Bounds on He₅⁸⁺ (square pyramid, R = 1.25 bohr) carried over from other molecules

Two electrons move in the continuum around fixed nuclei: He(1) is the apex of a square pyramid with every edge R, and He(2), He(3), He(4) and He(5) go round its base, where R = 1.25. In atomic units Ĥ = h₁ + h₂ + 1/r₁₂, with h = −∇²/2 − 2/r_He(1) − 2/r_He(2) − 2/r_He(3) − 2/r_He(4) − 2/r_He(5). Energies omit the nuclear repulsion, 8·4/1.25 + 2·4/1.768 ≈ 30.125. The point group is C4v, with He(1) at (0, 0, 0.71) and He(2) at (0.88, 0, −0.18) and the others placed by symmetry. How well do certified results for other charges and sizes bound the energy E of its lowest singlet and triplet, with no new integral?

Bounds are rounded outwards (lower ones down, upper ones up), with L/κ and its weighted sum rounded down and the cost of missing charge up. Percentages come from the printed numbers.

Let another molecule have the certified lower bound L, and fit on some of these centres when enlarged κ times. Scaling gives κT − ΣZ/r + 1/r₁₂ ≥ L/κ with its charges Z, where T is the kinetic energy. Averaging over equivalent placings shares those charges out. From a library of solved molecules of comparable charge and size, a linear program picks some, with weights w that use no more repulsion than Ĥ has (Σw ≤ 1), and leave a share t = 1 − Σwκ ≥ 0 of T. If charges totalling z are missing once w is rounded down, they and tT are bounded like a hydrogenic atom, which costs z²/t for singlets and 5z²/(8t) for triplets. Then E is at least Σ wL/κ less that cost. Each row names a molecule, its charges and the centres that it is put on, and κ is the first two centres' distance here over that in the molecule (rounded up if irrational).

singlets of diatomics | L | κ | Z at He(1) | Z at He(2) | L/κ | w
Li₂⁴⁺ (3, 3) on He(2), He(4) | −10.670 | 1.767767/3 ≈ 0.58926 | 0 | 1.5 | −18.108 | 0.36
B₂⁸⁺ (5, 5) on He(1), He(2) | −32.327 | 1.25/1.25 = 1 | 5 | 1.25 | −32.327 | 0.4
O₂¹⁴⁺ (8, 8) on He(2), He(4) | −76.025 | 1.767767/1.25 ≈ 1.41422 | 0 | 4 | −53.758 | 0.102
O₂¹⁴⁺ (8, 8) on He(2), He(4) | −79.077 | 1.767767/1 ≈ 1.76777 | 0 | 4 | −44.733 | 0.137
weighted sum |  | 0.99856853 | 2 | 1.996 | −31.0615 | 0.999

With z = 4·0.004 and t = 0.00143147, E ≥ −31.0615 − 0.1789 = −31.2404.

singlets of up to four centres | L | κ | Z at He(1) | Z at He(2) | L/κ | w
Li₃⁷⁺ (3, 3, 3) on He(2), He(1), He(4) | −16.408 | 1.25/1.5 = 5/6 | 3 | 1.5 | −19.690 | 0.36
Be₃¹⁰⁺ (4, 4, 4) on He(2), He(1), He(4) | −36.390 | 1.25/0.8 = 1.5625 | 4 | 2 | −23.290 | 0.23
He₄⁶⁺ (2, 2, 2, 2) on He(2), He(3), He(4), He(5) | −9.692 | 1.25/2 = 0.625 | 0 | 2 | −15.508 | 0.32
Be₄¹⁴⁺ (4, 4, 4, 4) on He(2), He(3), He(4), He(5) | −46.954 | 1.25/0.8 = 1.5625 | 0 | 4 | −30.051 | 0.09
weighted sum |  | 1 | 2 | 2 | −20.1123 | 1

No charge is missing, so E ≥ −20.1123.

singlets of up to five centres | L | κ | Z at He(1) | Z at He(2) | L/κ | w
B₃¹³⁺ (5, 5, 5) on He(2), He(1), He(4) | −43.979 | 1.25/1 = 1.25 | 5 | 2.5 | −35.184 | 3/13
He₄H⁷⁺ (1, 2, 2, 2, 2) on He(1), He(2), He(3), He(4), He(5) | −15.513 | 1.25/1.25 = 1 | 1 | 2 | −15.513 | 8/13
HeH₄⁴⁺ (2, 1, 1, 1, 1) on He(1), He(2), He(3), He(4), He(5) | −7.160 | 1.25/2 = 0.625 | 2 | 1 | −11.456 | 3/26
He₄⁶⁺ (2, 2, 2, 2) on He(2), He(3), He(4), He(5) | −9.692 | 1.25/2 = 0.625 | 0 | 2 | −15.508 | 1/26
weighted sum |  | 1 | 2 | 2 | −19.5842 | 1

No charge is missing, so E ≥ −19.5842. From above, the library's best singlet trial function for this shape, that of He₄H⁷⁺ (1, 2, 2, 2, 2) on He(1), He(2), He(3), He(4), He(5), with κ = 1, has T ≤ 3.717, 1/r₁₂ ≤ 0.972 and Σ1/r ≥ 2.055 at He(1) and 2.268 at He(2)/He(3)/He(4)/He(5), so E ≤ 3.717 + (0.972 − 2·2.055 − 8·2.268) ≤ −17.565.

triplets of diatomics | L | κ | Z at He(1) | Z at He(2) | L/κ | w
Li₂⁴⁺ (3, 3) on He(1), He(2) | −11.508 | 1.25/2 = 0.625 | 3 | 0.75 | −18.413 | 0.142
Be₂⁶⁺ (4, 4) on He(1), He(2) | −20.686 | 1.25/1.5 = 5/6 | 4 | 1 | −24.824 | 0.215
B₂⁸⁺ (5, 5) on He(1), He(2) | −32.235 | 1.25/1.25 = 1 | 5 | 1.25 | −32.235 | 0.142
C₂¹⁰⁺ (6, 6) on He(2), He(4) | −43.352 | 1.767767/1.5 ≈ 1.17852 | 0 | 3 | −36.786 | 0.5
weighted sum |  | 299753/300000 | 1.996 | 1.999 | −30.9222 | 0.999

With z = 0.004 + 4·0.001 and t = 247/300000, E ≥ −30.9222 − 0.0486 = −30.9708.

triplets of up to four centres | L | κ | Z at He(1) | Z at He(2) | L/κ | w
Li₃⁷⁺ (3, 3, 3) on He(2), He(1), He(4) | −16.009 | 1.25/1.5 = 5/6 | 3 | 1.5 | −19.211 | 0.36
Be₃¹⁰⁺ (4, 4, 4) on He(2), He(1), He(4) | −34.012 | 1.25/0.8 = 1.5625 | 4 | 2 | −21.768 | 0.23
He₄⁶⁺ (2, 2, 2, 2) on He(2), He(3), He(4), He(5) | −9.382 | 1.25/2 = 0.625 | 0 | 2 | −15.012 | 0.32
Be₄¹⁴⁺ (4, 4, 4, 4) on He(2), He(3), He(4), He(5) | −44.143 | 1.25/0.8 = 1.5625 | 0 | 4 | −28.252 | 0.09
weighted sum |  | 1 | 2 | 2 | −19.2692 | 1

No charge is missing, so E ≥ −19.2692.

triplets of up to five centres | L | κ | Z at He(1) | Z at He(2) | L/κ | w
B₃¹³⁺ (5, 5, 5) on He(2), He(1), He(4) | −43.022 | 1.25/1 = 1.25 | 5 | 2.5 | −34.418 | 6/29
He₄H⁷⁺ (1, 2, 2, 2, 2) on He(1), He(2), He(3), He(4), He(5) | −14.257 | 1.25/1.25 = 1 | 1 | 2 | −14.257 | 14/29
HeH₄⁴⁺ (2, 1, 1, 1, 1) on He(1), He(2), He(3), He(4), He(5) | −6.506 | 1.25/2 = 0.625 | 2 | 1 | −10.410 | 7/29
Be₄¹⁴⁺ (4, 4, 4, 4) on He(2), He(3), He(4), He(5) | −44.143 | 1.25/0.8 = 1.5625 | 0 | 4 | −28.252 | 2/29
weighted sum |  | 1 | 2 | 2 | −18.4649 | 1

No charge is missing, so E ≥ −18.4649. From above, the library's best triplet trial function for this shape, that of He₄H⁷⁺ (1, 2, 2, 2, 2) on He(1), He(2), He(3), He(4), He(5), with κ = 1, has T ≤ 5.107, 1/r₁₂ ≤ 0.713 and Σ1/r ≥ 1.842 at He(1) and 2.279 at He(2)/He(3)/He(4)/He(5), so E ≤ 5.107 + (0.713 − 2·1.842 − 8·2.279) ≤ −16.096.

Solving this system directly shows the losses. In brackets is each bound's distance from the direct upper bound, relative to the ionization energy (the ion's ground energy, from a separate trial function, less this level's upper bound: −9.461 + 17.818 = 8.357 for ¹A₁, −9.461 + 16.245 = 6.784 for ³E):

spin | direct enclosure | direct, without electron repulsion | carried lower bounds | carried upper bound
singlet | [−17.8186369, −17.8185555] | −18.928 (13%) | −31.2404 (161%), −20.1123 (27%), −19.5842 (21%) | −17.565 (3.0%)
triplet | [−16.245683, −16.245285] | −17.016 (11%) | −30.9708 (217%), −19.2692 (45%), −18.4649 (33%) | −16.096 (2.2%)